Frustrated O(3) quantum rotors on the pyrochlore lattice

Each site of the infinite pyrochlore lattice (corner-sharing tetrahedra) has a unit vector n with 3 components, whose squared angular momentum L² has levels l(l + 1). A site has 6 neighbours.
H = ½ Σ L_i² + ¼ Σ_⟨ij⟩ n_i·n_j.
Bound the ground-state energy per site, e.

Bounds are rounded outwards (lower ones down, upper ones up). Gaps come from the printed bounds.

Write the coupling as −¾n·γn, where the matrix γ has −1/6 on bonds. Since (Σ n)² ≥ 0 on each tetrahedron, −1 ≤ γ ≤ 1/3, and dropping L² gives e ≥ −1/4. Next give each bond the share |γ_ij| of its ends' kinetic energy. Its ground state is rotation invariant, and there it is |γ_ij| times the pendulum L² − (3/2) cos θ, with cos θ = −n_i·n_j, which is tridiagonal on the zonal harmonics C_l, since cos θ C_l = ((l + 1)C_(l+1) + l C_(l−1))/(2l + 1). Its off-diagonal entries are negative, so putting any positive numbers in place of the C_l bounds it by the least ratio of a row's value to its C_l. Successive ratios C_l/C_(l−1) = 0.224, 0.0955, 0.0561, 1, 1, … give at least −0.3362. The shares add up to ½ per site, so e ≥ −0.169.

Completing a square gives L_i² ≥ div F_i − F_i² for any tangent field F_i. For a matrix B = b(γ), let F_i be the part of (Bn)_i tangent to the sphere, and s = n_i·(Bn)_i. Then L_i² ≥ 2(B_ii − s) + s² − (Bn)_i², and s² − 2s ≥ −1. What is left of H is a quadratic form in unit vectors, which its extreme eigenvalue bounds, so
e ≥ tr b − 1/2 − ½ max(b² + (3/2)γ),
with the trace taken per site and the maximum over −1 ≤ γ ≤ 1/3. Closed walks give tr γ² = 6/6² = 1/6, tr γ³ = −12/6³ = −1/18, tr γ⁴ = 78/6⁴, tr γ⁵ = −300/6⁵ and tr γ⁶ = 1512/6⁶, while tr γ = 0.
b = 1.077 − 0.589γ has tr b = 1.077 and b² + (3/2)γ = 1.159929 + 0.231294γ + 0.346921γ² ≤ 1.2756, so e ≥ −0.061.
b = 1.09 − 0.697γ − 0.161γ² has tr b ≈ 1.06317 and b² + (3/2)γ = 1.1881 − 0.01946γ + 0.134829γ² + 0.224434γ³ + 0.025921γ⁴ ≤ 1.2053, so e ≥ −0.040.
b = 1.091 − 0.695γ − 0.213γ² − 0.068γ³ has tr b ≈ 1.05928 and b² + (3/2)γ = 1.190281 − 0.01649γ + 0.018259γ² + 0.147694γ³ + 0.139889γ⁴ + 0.028968γ⁵ + 0.004624γ⁶ ≤ 1.1942, so e ≥ −0.038.
The spherical model's b = √(1.192 − (3/2)γ) has tr b ≥ 1.0588 by Gauss quadrature, so e ≥ −0.038.

From above, independent rotors with |ψ|² = exp(κ cos θ), about axes that sum to zero on each tetrahedron, have ⟨cos θ⟩ = m(κ) = coth κ − 1/κ and energy ¼κm − ¼m². No κ that was tried goes below 0. Let |ψ|² be the distribution of the directions of Gaussian vectors, each component with covariance R = (1/2 + 1.4 − (3/2)γ)^(−1/2). Their correlation ρ ≤ −0.0575 across bonds gives ⟨n_i·n_j⟩ = (8/(3π))ρ ₂F₁(½, ½; 5/2; ρ²) ≤ −0.0488. The kinetic energy is ⅛ of the Fisher information under rotations, which forgetting the lengths can't raise. So it is at most ¾(R_ii (R⁻¹)_ii − 1) ≤ 0.0170, and e ≤ 0.0170 − 3/4 × 0.0488 ≤ −0.019.

The table collects the lower bounds, by the degree of b. Gaps to −0.019 are relative to the best trial state's |e|, 0.019.
method | e ≥ | gap | seconds
single bonds | −0.169 | 789% | –
degree 1 | −0.061 | 221% | 0.005
degree 2 | −0.040 | 111% | 0.007
degree 3 | −0.038 | 100% | 0.02
degree 5 | −0.038 | 100% | 0.02
degree 8 | −0.038 | 100% | 0.05
square root | −0.038 | 100% | 0.09
So −0.038 ≤ e ≤ −0.019. Second-order perturbation theory gives −(3 × 1/16)/6 ≈ −0.031, which isn't excluded.

With N components, the coupling scaled as N(N − 1), and the better lower bound's gap relative to the size of the upper bound:
N | factor | e ≥ (bonds) | e ≥ (square root) | e ≤ | state | gap
2 | 1/3 | −0.0570 | −0.0155 | −0.0056 | Gaussian | 177%
5 | 10/3 | −0.550 | −0.107 | −0.073 | Gaussian | 47%
9 | 12 | −1.944 | −0.354 | −0.288 | Gaussian | 23%
16 | 40 | −6.444 | −1.126 | −1.006 | Gaussian | 12%
32 | 496/3 | −26.433 | −4.527 | −4.280 | Gaussian | 5.8%